⁶²Ni in the p3/2–f5/2–p1/2–g9/2 shell model with pairing and quadrupole forces, spin 4

⁶²Ni is modelled as six neutrons outside an inert ⁵⁶Ni core, in the finite basis of the orbits 1p3/2, 0f5/2, 1p1/2 and 0g9/2 at ε = 0, 0.8, 1.1 and 3.5 MeV. They interact only through pairing of time-reversed states, with G = 0.2 MeV (so that a J = 0 pair in one orbit gains (j + ½)G), and the force −0.05 MeV·(r₁r₂/b²)² P₂(cos θ₁₂) between distinct nucleons, for oscillator orbitals of length b. Bound E, the lowest of the 772 levels with spin I = 4 and either parity.

After allowing for any numerical error, bounds are rounded outwards (lower ones down, upper ones up). Gaps come from the printed numbers, and each set of other percentages is rounded to sum to 100%, counting any unlisted rest.

Some diagonal elements of the interaction V, in MeV:
p3/2–p3/2, J = 0, 2: −0.60, 0.12
p3/2–f5/2, J = 1…4: −0.15, −0.004, 0.15, −0.04
p3/2–p1/2, J = 1, 2: 0.20, 0.04
f5/2–f5/2, J = 0, 2, 4: −0.83, −0.02, 0.12
f5/2–p1/2, J = 2, 3: −0.03, 0.14
p1/2–p1/2, J = 0: −0.20
Between J = 0 pairs in p3/2, f5/2, p1/2, g9/2, V ≈ [−0.60, −0.54, −0.57, −0.63; −0.54, −0.83, −0.59, −0.77; −0.57, −0.59, −0.20, −0.45; −0.63, −0.77, −0.45, −1.37].

Average over all determinants of (p3/2)⁴ (f5/2)². Pair counts times means of the unrounded V are 6·0.001 for p3/2–p3/2, 8·0.010 for p3/2–f5/2 and 1·0.006 for f5/2–f5/2. With Σε = 1.6, this centroid, taken without regard to spin, is 1.69.

H is the sum over 15 pairs of V + (ε₁ + ε₂)/5, whose lowest eigenvalues are at least −2.055 (J = 0⁺), −0.139 (J = 2⁺), −0.037 (J = 0⁺) and 0.009 (J = 1⁺). So E ≥ 15·(−2.055) ≥ −30.83. By Yang's bound one pair state holds at most 6·18/(2·22) = 27/11 pairs, so filling the multiplets gives E ≥ (27/11)·(−2.055) + (135/11)·(−0.139) + (3/11)·(−0.037) ≥ −6.77.

Minimizing ⟨H⟩ over two-body density matrices that obey necessary conditions gives a lower bound. Coupled to good angular momentum, the matrix has 65 entries, with ⟨I²⟩ = 20 (which fixes the spin only on average). D, Q and G require ⟨O†O⟩ ≥ 0 for O = aa, a†a† and a†a, and T1 and T2 require ⟨O†O + OO†⟩ ≥ 0 for a†a†a† and a†a†a, in blocks labelled by the rank and parity of O. Where a row's optimum clearly violates a block not yet imposed, one is named.
conditions | blocks, largest size | E ≥ | gap | violated eigenvalue | time
D | 13, 6 | −17.59 | 717% | G(1⁺): −2.1 | 30 ms
DQ | 26, 6 | −17.59 | 717% | G(1⁺): −2.0 | 50 ms
DG | 29, 9 | −0.27 | 61% | Q(2⁺): −0.081 | 70 ms
DQG | 42, 9 | −0.24 | 59% | T2(5/2⁻): −0.15 | 80 ms
+T1 | 63, 16 | −0.10 | 54% | T2(1/2⁻): −0.076 | 0.2 s
+T2 | 88, 50 | 0.30 | 39% | – | 0.9 s
From above, diagonalization in the better parity sector (2,215 states, 0.1 s) gives 1.33. So 0.30 ≤ E ≤ 1.33 MeV, with the lower bound from the +T2 row, whose own certificate isn't printed. Gaps to that upper bound are shares of 2.64 MeV, the depth of V's lowest eigenvalue.

In the trial state, the DQG certificate's squares make up its gap of 1.57 MeV (G 83%, D 13%, Q 4%). Of its 16 G blocks, these matter most. Listed, from unrounded values, are the lowest eigenvalue at the DQ optimum, the MeV lost if the block is dropped, its squares' value in the trial state, and the main transitions in its leading square.
block | eigenvalue | loss | value | transitions
(1⁺) | −2.03 | 1.5 | 0.50 | 35% g9/2→g9/2, 25% p3/2→p3/2, 18% f5/2→p3/2
(3⁺) | −1.94 | 0.32 | 0.34 | 98% g9/2→g9/2
(2⁻) | −0.58 | 0.094 | 0.05 | 97% g9/2→f5/2
(3⁻) | −0.35 | 0.082 | 0.07 | 56% g9/2→f5/2, 42% g9/2→p3/2
(2⁺) | −1.98 | 0.043 | 0.33 | 52% p1/2→p3/2, 15% p1/2→f5/2, 12% p3/2→p1/2
(4⁻) | −0.33 | 0.026 | 0.01 | 73% g9/2→p1/2, 13% g9/2→p3/2, 8% p1/2→g9/2

The orbits' occupations (uncertified), and the number of pairs in the fullest J = 0 state:
optimum | p3/2 | f5/2 | p1/2 | g9/2 | pairs
DQ | 1.94 | 1.93 | 1.01 | 1.12 | 10.89
DQG | 2.60 | 2.62 | 0.42 | 0.36 | 1.86
+T1 | 2.91 | 2.27 | 0.43 | 0.39 | 1.79
+T2 | 2.98 | 2.27 | 0.37 | 0.38 | 1.66
diagonalization | 3.47 | 2.28 | 0.19 | 0.06 | 1.11

The lowest level of each of these spins, with the same H, has these two lower bounds and upper bound:
I | DQG | +T2 | E ≤
0 | −0.77 | −0.46 | −0.41
2 | −0.63 | −0.25 | 1.02
4 | −0.24 | 0.30 | 1.33
6 | 0.46 | 1.19 | 2.66
8 | 1.53 | 2.43 | 4.68
10 | 2.94 | 4.03 | 5.12
Above the I = 0 level, I = 2 lies at 0.16 to 1.48, I = 4 lies at 0.71 to 1.79 and I = 6 lies at 1.60 to 3.12 MeV, and I = 8 and 10 lie above it too. A mixture of the I = 0 and 10 trial states has the same ⟨I²⟩ as I = 4 and an energy of at most 0.60, so no further positivity condition could lift that spin's bound above that energy.